Effective mass along ∇x from the ground state's density, in a face-centred cubic lattice with space group F4̄3m

In the infinite continuum, H = −∇² + (∇²√ρ)/√ρ has ground state √ρ, where

ρ = 1 + 0.35 C₁ − 0.1 C₂ − 0.06 C₃
C₁ = cos x cos y cos z
C₂ = sin x sin y sin z
C₃ = cos(2x + 2y) + cos(2x − 2y) + cyclic

For small k along ∇x the lowest band is φ|k|². Bound φ = m/m*, which is also a mean-field condensate's superfluid fraction at this density. “+ cyclic” adds the two images, under x → y → z → x, of all the terms before it in its sum.

Bounds are rounded outwards (lower ones down, upper ones up). Percentages come from the printed numbers.

For periodic u, the state √ρ exp(iκ(x + u)) has energy κ²J, where J = ⟨ρ|∇(x + u)|²⟩ is a mean over the cell. The best u is exact to order κ², so φ = min J. Subdividing the cell proves 0.28 ≤ ρ ≤ 1.19, so φ ≥ 0.28. By Cauchy–Schwarz, any conserved current also gives a lower bound. A uniform one gives φ ≥ 1/⟨1/ρ⟩ ≥ 0.96, and straight streamlines (Leggett) the mean of each line's harmonic mean, φ ≥ 0.96. At fixed x, ρ averages to 1, so no u(x) improves on φ ≤ 1.

Any u has a residual r = ∇·ρ∇(x + u), and correcting it would lower J by exactly ⟨r (−∇·ρ∇)⁻¹ r⟩. Replacing ρ there by its extremes puts the minimum between J − R/0.28 and J − R/1.19, where R = ⟨r (−∇²)⁻¹ r⟩. These 19 waves are needed, with −∇²f = tf:

wave | t | mean square
f₁ = cos x sin y sin z | 3 | 1/8
f₂ = sin x cos y cos z | 3 | 1/8
f₃ = sin 2x cos 2y + sin 2x cos 2z | 8 | 1/2
f₄ = sin 2x | 4 | 1/2
f₅ = sin 2y sin 2z | 8 | 1/4
f₆ = cos 3x sin y sin z | 11 | 1/8
f₇ = sin 3x cos y cos z | 11 | 1/8
f₈ = cos x sin 3y sin z + cos x sin y sin 3z | 11 | 1/4
f₉ = sin x cos 3y cos z + sin x cos y cos 3z | 11 | 1/4
f₁₀ = cos 2x sin 2y sin 2z | 12 | 1/8
f₁₁ = sin 2x cos 2y cos 2z | 12 | 1/8
f₁₂ = sin 4x | 16 | 1/2
f₁₃ = cos 3x sin 3y sin z + cos 3x sin y sin 3z | 19 | 1/4
f₁₄ = sin 3x cos 3y cos z + sin 3x cos y cos 3z | 19 | 1/4
f₁₅ = cos x sin 3y sin 3z | 19 | 1/8
f₁₆ = sin x cos 3y cos 3z | 19 | 1/8
f₁₇ = sin 4x cos 2y cos 2z | 24 | 1/8
f₁₈ = sin 2x cos 4y cos 2z + sin 2x cos 2y cos 4z | 24 | 1/4
f₁₉ = sin 4x cos 4y + sin 4x cos 4z | 32 | 1/2

∇x·∇C₁ = −f₂, ∇x·∇C₂ = f₁ and ∇x·∇C₃ = −4 f₃. So u = 0 has r = −0.1 f₁ − 0.35 f₂ + 0.24 f₃ and R = 0.1²×(1/8)/3 + 0.35²×(1/8)/3 + 0.24²×(1/2)/8 ≈ 0.009121, giving 0.967 ≤ φ ≤ 0.993. Next vary u in f₁, f₂ and f₃.

−∇·(C₁∇f₁) = (1/2) f₅ + (3/4) f₁₀
−∇·(C₂∇f₁) = −(1/2) f₃ + (1/4) f₄ + (3/4) f₁₁
−∇·(C₃∇f₁) = (1/2) f₁ − 3 f₆ + (7/2) f₁₃ + (7/2) f₁₅
−∇·(C₁∇f₂) = (1/2) f₃ + (1/4) f₄ + (3/4) f₁₁
−∇·(C₂∇f₂) = (1/2) f₅ − (3/4) f₁₀
−∇·(C₃∇f₂) = (1/2) f₂ + 3 f₇ + (7/2) f₁₄ + (7/2) f₁₆
−∇·(C₁∇f₃) = 2 f₂ + 4 f₇ + 2 f₉ + 3 f₁₄
−∇·(C₂∇f₃) = −2 f₁ + 4 f₆ + 2 f₈ − 3 f₁₃
−∇·(C₃∇f₃) = 4 f₃ + 8 f₁₂ + 24 f₁₇ + 12 f₁₈ + 8 f₁₉

With coefficients c₁, c₂ and c₃, J = 1 + 0.025 c₁ + 0.0875 c₂ − 0.24 c₃ + 0.37125 c₁² + 0.05 c₁c₃ + 0.37125 c₂² + 0.175 c₂c₃ + 3.88 c₃². Near its minimum, u = −0.04 f₁ − 0.13 f₂ + 0.03 f₃ has J ≈ 0.990043 and
r = 0.0128 f₁ + 0.0151 f₂ + 0.03195 f₃ + 0.010375 f₄ + 0.0005 f₅ + 0.0192 f₆ − 0.0654 f₇ + 0.006 f₈ − 0.021 f₉ + 0.02025 f₁₀ + 0.031125 f₁₁ + 0.0144 f₁₂ − 0.0174 f₁₃ − 0.0588 f₁₄ − 0.0084 f₁₅ − 0.0273 f₁₆ + 0.0432 f₁₇ + 0.0216 f₁₈ + 0.0144 f₁₉.
Then R ≈ 0.000251 (its largest parts being 25% from f₃, 19% from f₇ and 18% from f₁₄), so 0.98914 ≤ φ ≤ 0.98984. The best u has the symmetry of ∇x·∇ρ, and all such waves up to a cutoff give:

symmetrized waves in u | J ≤ | φ ≥ | φ ≤ | width/(1 − φ) | time
5 with t ≤ 8 | 0.98996 | 0.98929 | 0.98980 | 5.0% | 5 ms
11 with t ≤ 12 | 0.98986 | 0.98944 | 0.98976 | 3.1% | 0.9 ms
29 with t ≤ 27 | 0.989721 | 0.989671 | 0.989709 | 0.37% | 1 ms
66 with t ≤ 52 | 0.9897034 | 0.9897004 | 0.9897027 | 0.022% | 6 ms
157 with t ≤ 99 | 0.98970221 | 0.98970214 | 0.98970220 | 0.00058% | 3 ms

So 1.01040494 ≤ m*/m ≤ 1.01040501. Second order in ρ − 1 gives 1 − 0.009121, which is provably too high, by about 11% of 1 − φ.

Changing the modulation gives:

ρ | second order | certified φ
1 + 0.175 C₁ − 0.05 C₂ − 0.03 C₃ | 0.9977 | [0.9975, 0.9976]
1 − 0.175 C₁ + 0.05 C₂ + 0.03 C₃ | 0.9977 | [0.9978, 0.9979]
1 − 0.1 C₂ − 0.06 C₃ | 0.9960 | [0.9957, 0.9958]
1 + 0.35 C₁ − 0.06 C₃ | 0.9913 | [0.9901, 0.9902]
1 + 0.35 C₁ − 0.1 C₂ | 0.9945 | [0.9944, 0.9945]